Bosons with pair hopping on the sawtooth chain at filling 1

Each site of the infinite sawtooth chain (a base chain of A sites, with a tip B joined to both ends of each base bond) holds any number of bosons, n = b†b. An A site (1/2 of all) has 2 tip bonds and 2 base bonds, and a B site has 2 tip bonds.
H = −Σ_tip K_ij − ¼ Σ_base K_ij + Σ u_i, with K_ij = b_i†b_j + (3/2)b_i†²b_j² + h.c. and u = 8n(n − 1).
Bound e, the lowest energy per site at mean density ⟨n⟩ = 1.

Bounds and percentage ranges are rounded outwards (lower ends down, upper ends up). Gaps and other percentages come from the printed numbers.

Anderson's bound writes H as a sum of overlapping cluster Hamiltonians h, each at least its lowest level. A chemical potential handles the density: replacing u by v = u − 6n shifts e by −6. Each h conserves N = Σ n, so small N can be diagonalized (levels at or near the minimum are rounded down, to certified floors). For the tail of large N, h is bounded by a sum of one-site floors, since K_ij ≤ κ_i + κ_j with κ = −½n + (3/2)n².
A tip bond, from A to B, has h = −K₁₂ + 0.4v₁ + ½v₂. On |0, 2⟩, |1, 1⟩, |2, 0⟩ it is [2, −√2, −3; −√2, −5.4, −√2; −3, −√2, 1.6]. For N = 0…4 the lowest levels are 0, −3.744, −6.2006, −5.473, −3.061. For whole n the floor is 1.7n² − 5.1n ≥ 5n − 15 on A and 2.5n² − 6.5n ≥ 5n − 13 on B, so h ≥ 5N − 28, which is at least −3 from N = 5 on.
A base bond has h = −¼K₁₂ + 0.1(v₁ + v₂). On |1, 1⟩, |2, 0⟩ (symmetrized) it is [−1.2, −1/2; −1/2, −0.35]. For N = 0…4 the lowest levels are 0, −0.85, −1.4313, −1.384, −0.98. For whole n the floor is 0.425n² − 1.275n ≥ 0.7n − 2.25 on each end, so h ≥ 0.7N − 4.5, which is at least −1 from N = 5 on.
So e ≥ 6 − 6.2006 + 1/2 × (−1.4313) ≥ −0.917.

Trial states bound e from above. The best Gutzwiller product of one-site states that was found has n = 1. On-site energy 0 and hopping 0 give e ≤ 0.000. Products of clusters of 2 sites, holding 1/2 of the tip bonds, give −0.150. A pair gas starts from n = 1 everywhere, with energy 0. Exciting a bond to (|2, 0⟩ + |0, 2⟩)/√2 costs Δ = 16, with matrix element τ = 2 and 1/2 on tip and base bonds. Let ψ be the square root of a distribution that excites disjoint bonds with weight y² each, y = 0.12 and 0.029. As ψ ≥ 0 and no off-diagonal element of H is positive, other hops can be dropped, and a bond that is excited with probability w adds at most w(Δ − 2τ/y). The monomer–dimer recursion gives w ≥ 0.01378 and 0.0007931. With 1 and 1/2 bonds per site that adds at most −0.246, so e ≤ −0.246. Matrix-product states of bond dimension 2, 4, 8 and 12 give −0.171, −0.360, −0.375 and −0.375.

In the table, a cluster's bonds first have equal weights within a class, each with its share of its ends. Then each u, n and bond gets its own weight. The chemical potential is optimized for every entry. Sectors up to the listed N (lower for a row's smaller clusters) are certified one by one, on symmetric states, which hold the lowest level by Perron–Frobenius. A star is all the bonds at one site. A double star is a bond and every bond that touches it. A star's rim is the bonds among its tips. 'With all neighbours' adds every adjacent site, and all bonds among them. An asterisk means that the tail's floor is reached, so a higher N could do better. Gaps from the reweighted bounds to −0.375 are relative to T = 0.968, the size of the hopping energy in the matrix-product state.
clusters | sites | N ≤ | states in the largest sector | e ≥ (equal) | e ≥ (reweighted) | gap | seconds
bonds | 2, 2 | 24 | 25 | −0.916 | −0.915 | 56% | 0.2
triangles | 3 | 8 | 25 | −0.598 | −0.598 | 23% | 0.06
stars | 5, 3 | 26 | 7840 | −0.539 | −0.487* | 12% | 6
stars with their rims | 5, 3 | 26 | 13755 | −0.515 | −0.419* | 4.5% | 9
double stars | 5, 7 | 21 | 148148 | −0.466 | −0.397* | 2.3% | 260
triangles with all neighbours | 7 | 21 | 148148 | −0.440 | −0.392* | 1.8% | 140
bonds with all neighbours | 5, 7 | 21 | 148148 | −0.453 | −0.392* | 1.8% | 130

For the triangles with all neighbours, leaving the weights of n, of u or of the bonds unoptimized gives −0.414, −0.433 or −0.433. With all weights free, also making equivalent sites agree on every P(n) up to n = 4 gives −0.386. Thus −0.386 ≤ e ≤ −0.375, and the Gutzwiller bound is too high by 38% to 40% of T.

With the hopping scaled by s, using reweighted triangles:
s | e ≥ | Gutzwiller e ≤ | its largest |⟨b⟩|
1/4 | −0.025 | 0.000 | 0
1/2 | −0.109 | 0.000 | 0
3/4 | −0.285 | 0.000 | 0
5/4 | −1.106 | −0.215 | 0.86
As e is concave in s, the true hopping energy at s = 1 is at least (−1.106 + 0.375)/0.25 = −2.924 and at most (−0.375 + 0.109)/0.5 = −0.532.